Sums of squares for the gap of a qutrit chain with a matrix-product ground state

On an infinite chain with the states |0⟩, |1⟩, |2⟩, Ω has amplitudes ⋯A(s₁)A(s₂)⋯, where
A(0) = [[1,1], [−2,−1]]
A(1) = [[1,−1], [−2,1]]
A(2) = [[1,2], [1,−2]]
In H = Σhᵢ, each h projects 2 adjacent sites on the kernel of their density matrix in Ω. Bound the bulk gap Δ.

All bounds are rounded outwards (lower ones down, upper ones up). The percentage width comes from the printed bounds, as does the percentage after “at least”, which is rounded down.

The entries of A(s₁)A(s₂) give the 2-site states that occur in Ω:
(1,1): −|00⟩ − |01⟩ + 2|02⟩ + 3|10⟩ + 3|11⟩ − 3|20⟩ − 3|21⟩ + 3|22⟩
(1,2): 2|10⟩ − 2|11⟩ + 4|12⟩ − |20⟩ + |21⟩ − 2|22⟩
(2,1): −3|02⟩ − 4|10⟩ − 4|11⟩ − |12⟩ + 5|20⟩ + 5|21⟩ − |22⟩
(2,2): −|00⟩ + |01⟩ − 2|02⟩ − 3|10⟩ + 3|11⟩ − 6|12⟩ + 3|20⟩ − 3|21⟩ + 6|22⟩
They span 4 of 9 dimensions. Products of length 2 span all 2×2 matrices and 3 sites have exactly 4 zero-energy states. So on any longer stretch those differ only by their end indices, and Ω is the infinite chain's only one. The range of h is the orthogonal complement, spanned by these vectors:
|01⟩ − |02⟩ + |10⟩ − |12⟩ − |20⟩ + |21⟩
|01⟩ + 2|02⟩ + |10⟩ + 2|20⟩
|10⟩ − 3|11⟩ − 2|12⟩ − |20⟩ − |21⟩
3|00⟩ − 2|01⟩ − |02⟩ + 2|10⟩ − |11⟩ − |12⟩ + |20⟩ − |21⟩
3|00⟩ + |01⟩ + 2|02⟩ − 2|11⟩ + 2|22⟩

The transfer map E(X) = ΣA(s)XA(s)ᵀ is [[3,2,2,6], [−3,−2,2,−6], [−3,2,−2,−6], [9,−2,−2,6]] on X₁₁,X₁₂,X₂₁,X₂₂. From (x + 4)(x − 12)(x² + 3x − 12) = 0 its top eigenvalue is λ = 12, with left eigenvector L = diag(1, 1) and right R = [[2,−3], [−3,5]]. The next in modulus is −5.27, so the correlation length is 1.22.

One site has density matrix [[1,0,0], [0,19,−20], [0,−20,22]]/42. A single mode Σₓe^(ikx)(Oₓ − ⟨O⟩)Ω is orthogonal to Ω, so Δ is at most its energy f/S, where f and S are the Fourier sums over all x of ⟨O₀†HOₓ⟩ and of the connected Cₓ = ⟨O₀†Oₓ⟩:
O | ⟨O⟩ | C₀, C₁, C₂ | f | k | S | Δ ≤
|0⟩⟨0| | 1/42 | 41/1764, 5/784, 11/9408 | 0.0299 + 0.00656 cos k | 0 | 0.0389 | 0.938
|0⟩⟨1| | 0 | 19/42, −1/336, 19/12096 | 0.3580 + 0.2495 cos k | π | 59/126 | 0.232
|0⟩⟨2| | 0 | 11/21, −1/112, 67/12096 | 0.409 + 0.304 cos k | π | 0.565 | 0.186
|1⟩⟨0| | 0 | 1/42, −1/336, 19/12096 | 0.0240 + 0.00126 cos k | π | 5/126 | 0.574
|1⟩⟨1| | 19/42 | 437/1764, 13/784, −61/9408 | 0.2063 + 0.07039 cos k | 2π/3 | 0.2438 | 0.702
|1⟩⟨2| | −10/21 | 131/441, −9/784, 67/9408 | 0.279 + 0.0158 cos k | π | 685/2016 | 0.775
|2⟩⟨0| | 0 | 1/42, −1/112, 67/12096 | 0.02014 + 0.0001548 cos k | π | 131/2016 | 0.308
|2⟩⟨1| | −10/21 | 199/882, −9/784, 67/9408 | 0.202 + 0.0193 cos k | π | 541/2016 | 0.681
|2⟩⟨2| | 11/21 | 110/441, 3/196, −13/2352 | 0.23345 + 0.069413 cos k | 2π/3 | 0.24514 | 0.811
Optimizing a plane wave of one tensor B that replaces the A's on 1, 2, 3, 4, 5 sites (8, 24, 72, 216, 648 parameters, 2 s) gives Δ ≤ 0.0773, 0.0541, 0.0529, 0.0528, 0.0528 at k = π.

Lower bounds. Let εₘ be the least nonzero level of m consecutive terms with open ends. Terms more than 1 apart commute, so their products are ≥ 0, and ‖h‖ ≤ 1. Squaring the block and adding its translates, as Knabe did, then gives Δ ≥ (mεₘ − 1)/(m − 1), which no length below makes positive. More flexibly, a semidefinite program makes Σᵢⱼhᵢhⱼ/(m − |i − j|) − γΣhᵢ/m + Y⊗1 − 1⊗Y ≥ 0 on the block, where Y acts on the excited states of m − 1 terms, within each class of strings that they connect. Over all translates Y cancels and only distant products are missing, so H² ≥ γH and Δ ≥ γ.
m | largest matrix | εₘ ≥ | unknowns in Y | γ | seconds
2 | 27 | 0.1144 | 15 | fails (≈ −0.45) | 0.01
3 | 81 | 0.0876 | 276 | 0.0231 | 0.1
4 | 243 | 0.0786 | 3003 | 0.0493 | 11

What mattered at m = 3. Each version of that inequality is limited by a worst block state (uncertified), whose products at distance 0, 1, … add up to about the best γ, in units of its energy. With Y = 0 it has 23, 54, 23% of its energy on successive terms, whereas Y forces equal shares.
version | products by distance | γ
Y = 0 | 1.000, −1.342, 0.082 | none
no products beyond distance 1 | 1.000, −1.296 | none
full | 1.0000, −1.1337, 0.1569 | 0.0231

So 0.0493 ≤ Δ ≤ 0.0528, a width of 6.6% of the upper bound. The level ε₄ exceeds Δ by at least 48%. A ring of 9 sites has gap 0.0640 (uncertified), but these bounds are for the infinite chain.